Counting the bound states of a well between two plateaus

(a) A particle on the line has H = −d²/dx² + V with V = (1/4) tanh⁴x + 2 tanh³x + 4 tanh²x (ħ²/2m = 1). How many levels E₀ < E₁ < … lie below the continuum? Also enclose the highest of them.
(b) As in (a), with V = (1/2) tanh⁴x + 2 tanh³x + 4 tanh²x.
(c) As in (a), with V = 4 tanh⁴x + 2 tanh³x + 4 tanh²x.

Bounds are rounded outwards (lower ones down, upper ones up). Gaps and percentages come from the rounded numbers as printed.

(a) Put t = tanh x ∈ (−1, 1), so that t′ = 1 − t² and V = t⁴/4 + 2t³ + 4t², which tends to 9/4 on the left and 25/4 on the right. The continuum starts at 9/4, which is also the min–max value of any level that doesn't exist.

The Rosen–Morse potential V₀ = 40t²/9 + 10t/9 has levels eₙ = 40/9 − (5/3 − n)² − (25/81)/(5/3 − n)² while 5/3 − n > √5/3, and a continuum from 10/3. Since
  V − V₀ + 13/12 = t⁴/4 + 2t³ − 4t²/9 − 10t/9 + 13/12 = (t + 1)[(t − 1/2)²(t/4 + 2) + (7/12 − 37t/144)] ≥ 0
min–max gives E₁ ≥ 10/3 − 13/12 = 9/4. So there is at most one level.

Take ψ = φ = e^(−x/3) (sech x)^(4/3), so that ψ′/φ = −4t/3 − 1/3. Averaging over the normalized φ², (n + 8/3)⟨tⁿ⁺¹⟩ = n⟨tⁿ⁻¹⟩ − (2/3)⟨tⁿ⟩, so ⟨t⟩ = −1/4, ⟨t²⟩ = 7/22, ⟨t³⟩ = −47/308 and ⟨t⁴⟩ = 244/1309. Then
  kinetic = ⟨16t²/9 + 8t/9 + 1/9⟩ = 56/99 − 2/9 + 1/9 = 5/11
  potential = ⟨t⁴/4 + 2t³ + 4t²⟩ = 61/1309 − 47/154 + 14/11 = 2655/2618
and E₀ ≤ 5/11 + 2655/2618 = 3845/2618 < 1.469. That is below 9/4, so the count is exactly one.

For real W(x), integrating ‖ψ′ + Wψ‖² by parts gives H = A†A + U, with A = d/dx + W and U = V + W′ − W². As A†A ≥ 0, E₀ ≥ inf U, and a number lies under U if the difference can be written with no negative term. With W = at, U = t⁴/4 + 2t³ + (−a² − a + 4)t² + a, and inf U is largest near a = 1.08. For W = 11t/10,
  W′ = 11/10 − 11t²/10 and W² = 121t²/100
  U = t⁴/4 + 2t³ + 169t²/100 + 11/10
  U − 26/25 = t⁴/4 + 2t³ + 169t²/100 + 3/50 = (t + 1)[t²(t/4 + 7/4) + (3/50)(1 − t)] ≥ 0
so E₀ ≥ 26/25 = 1.04.

So 1.040 ≤ E₀ ≤ 1.469, a gap of 54% of its binding energy (0.793). Numerically (uncertified) E₀ ≈ 1.4571. On the same scale the lower bound misses it by 53%, and the upper by 1.5%.

(b) Put t = tanh x ∈ (−1, 1), so that t′ = 1 − t² and V = t⁴/2 + 2t³ + 4t², which tends to 5/2 on the left and 13/2 on the right. The continuum starts at 5/2, which is also the min–max value of any level that doesn't exist.

The Rosen–Morse potential V₀ = 15t²/4 + 3t/4 has levels eₙ = 15/4 − (3/2 − n)² − (9/64)/(3/2 − n)² while 3/2 − n > √6/4, and a continuum from 3. Since
  V − V₀ + 1/2 = t⁴/2 + 2t³ + t²/4 − 3t/4 + 1/2 = (t + 1)[(25/32)(t − 4/5)² + t²(t/2 + 23/32)] ≥ 0
min–max gives E₁ ≥ 3 − 1/2 = 5/2. So there is at most one level.

Take ψ = φ = e^(−2x/5) (sech x)^(8/5), so that ψ′/φ = −8t/5 − 2/5. Averaging over the normalized φ², (n + 16/5)⟨tⁿ⁺¹⟩ = n⟨tⁿ⁻¹⟩ − (4/5)⟨tⁿ⟩, so ⟨t⟩ = −1/4, ⟨t²⟩ = 2/7, ⟨t³⟩ = −51/364 and ⟨t⁴⟩ = 63/403. Then
  kinetic = ⟨64t²/25 + 32t/25 + 4/25⟩ = 128/175 − 8/25 + 4/25 = 4/7
  potential = ⟨t⁴/2 + 2t³ + 4t²⟩ = 63/806 − 51/182 + 8/7 = 2654/2821
and E₀ ≤ 4/7 + 2654/2821 = 4266/2821 < 1.513. That is below 5/2, so the count is exactly one.

With W = at, U = t⁴/2 + 2t³ + (−a² − a + 4)t² + a, and inf U is largest near a = 1.16. For W = 7t/6,
  W′ = 7/6 − 7t²/6 and W² = 49t²/36
  U = t⁴/2 + 2t³ + 53t²/36 + 7/6
  U − 41/36 = t⁴/2 + 2t³ + 53t²/36 + 1/36 = (t + 1)[t²(t/2 + 3/2) + (1/36)(1 − t)] ≥ 0
so E₀ ≥ 41/36 > 1.138.

So 1.138 ≤ E₀ ≤ 1.513, a gap of 38% of its binding energy (1.00). Numerically (uncertified) E₀ ≈ 1.4998. On the same scale the lower bound misses it by 36%, and the upper by 1.3%.

(c) Put t = tanh x ∈ (−1, 1), so that t′ = 1 − t² and V = 4t⁴ + 2t³ + 4t², which tends to 6 on the left and 10 on the right. The continuum starts at 6, which is also the min–max value of any level that doesn't exist.

The Rosen–Morse potential V₀ = 165t²/16 + 11t/8 has levels eₙ = 165/16 − (11/4 − n)² − (121/256)/(11/4 − n)² while 11/4 − n > √11/4, and a continuum from 143/16. Since
  V − V₀ + 47/16 = 4t⁴ + 2t³ − 101t²/16 − 11t/8 + 47/16 = (t + 1)[4(t − 3/4)²(t + 1) + (11/16 − 9t/16)] ≥ 0
min–max gives E₂ ≥ 143/16 − 47/16 = 6. So there are at most two levels.

Take φ = e^(−x/2) (sech x)^(3/2) and the orthogonal χ = (t + 1/3)φ. Matrix elements are taken as (g, Hh) = ∫(g′h′ + Vgh). Averaging over the normalized φ², (n + 3)⟨tⁿ⁺¹⟩ = n⟨tⁿ⁻¹⟩ − ⟨tⁿ⟩, so ⟨t⟩ = −1/3, ⟨t²⟩ = 1/3, ⟨t³⟩ = −1/5, ⟨t⁴⟩ = 1/5, ⟨t⁵⟩ = −1/7 and ⟨t⁶⟩ = 1/7. Then
  (φ, Hφ) = ⟨4t⁴ + 2t³ + 25t²/4 + 3t/2 + 1/4⟩ = 4/5 − 2/5 + 25/12 − 1/2 + 1/4 = 67/30
  (φ, Hχ) = ⟨4t⁵ + 10t⁴/3 + 101t³/12 + 49t²/12 − 3t/4 − 5/12⟩ = −4/7 + 2/3 − 101/60 + 49/36 + 1/4 − 5/12 = −124/315
  (χ, Hχ) = ⟨4t⁶ + 14t⁵/3 + 433t⁴/36 + 71t³/9 − 49t²/18 − 5t/3 + 25/36⟩ = 4/7 − 2/3 + 433/180 − 71/45 − 49/54 + 5/9 + 25/36 = 1016/945
  ‖χ‖² = ⟨t² + 2t/3 + 1/9⟩ = 1/3 − 2/9 + 1/9 = 2/9
The Ritz values solve (E − 67/30)(E − 508/105) = 7688/11025, so E₀ ≤ 99/28 − √((547/420)² + 7688/11025) < 1.989 and E₁ ≤ 99/28 + √((547/420)² + 7688/11025) < 5.083. That is below 6, so the count is exactly two.

The Rosen–Morse potential V₀ = 117t²/16 + 9t/10 has levels eₙ = 117/16 − (9/4 − n)² − (81/400)/(9/4 − n)² while 9/4 − n > 3√5/10, and a continuum from 513/80. Since
  V − V₀ + 13/16 = 4t⁴ + 2t³ − 53t²/16 − 9t/10 + 13/16 = 4(t² + t/4 − 9/20)² + 3t²/80 + 1/400 ≥ 0
min–max gives E₁ ≥ 14051/2500 − 13/16 = 48079/10000.

So 4.807 ≤ E₁ ≤ 5.083, a gap of 30% of its binding energy (0.931). Numerically (uncertified) E₁ ≈ 5.0688. On the same scale the lower bound misses it by 28%, and the upper by 1.5%.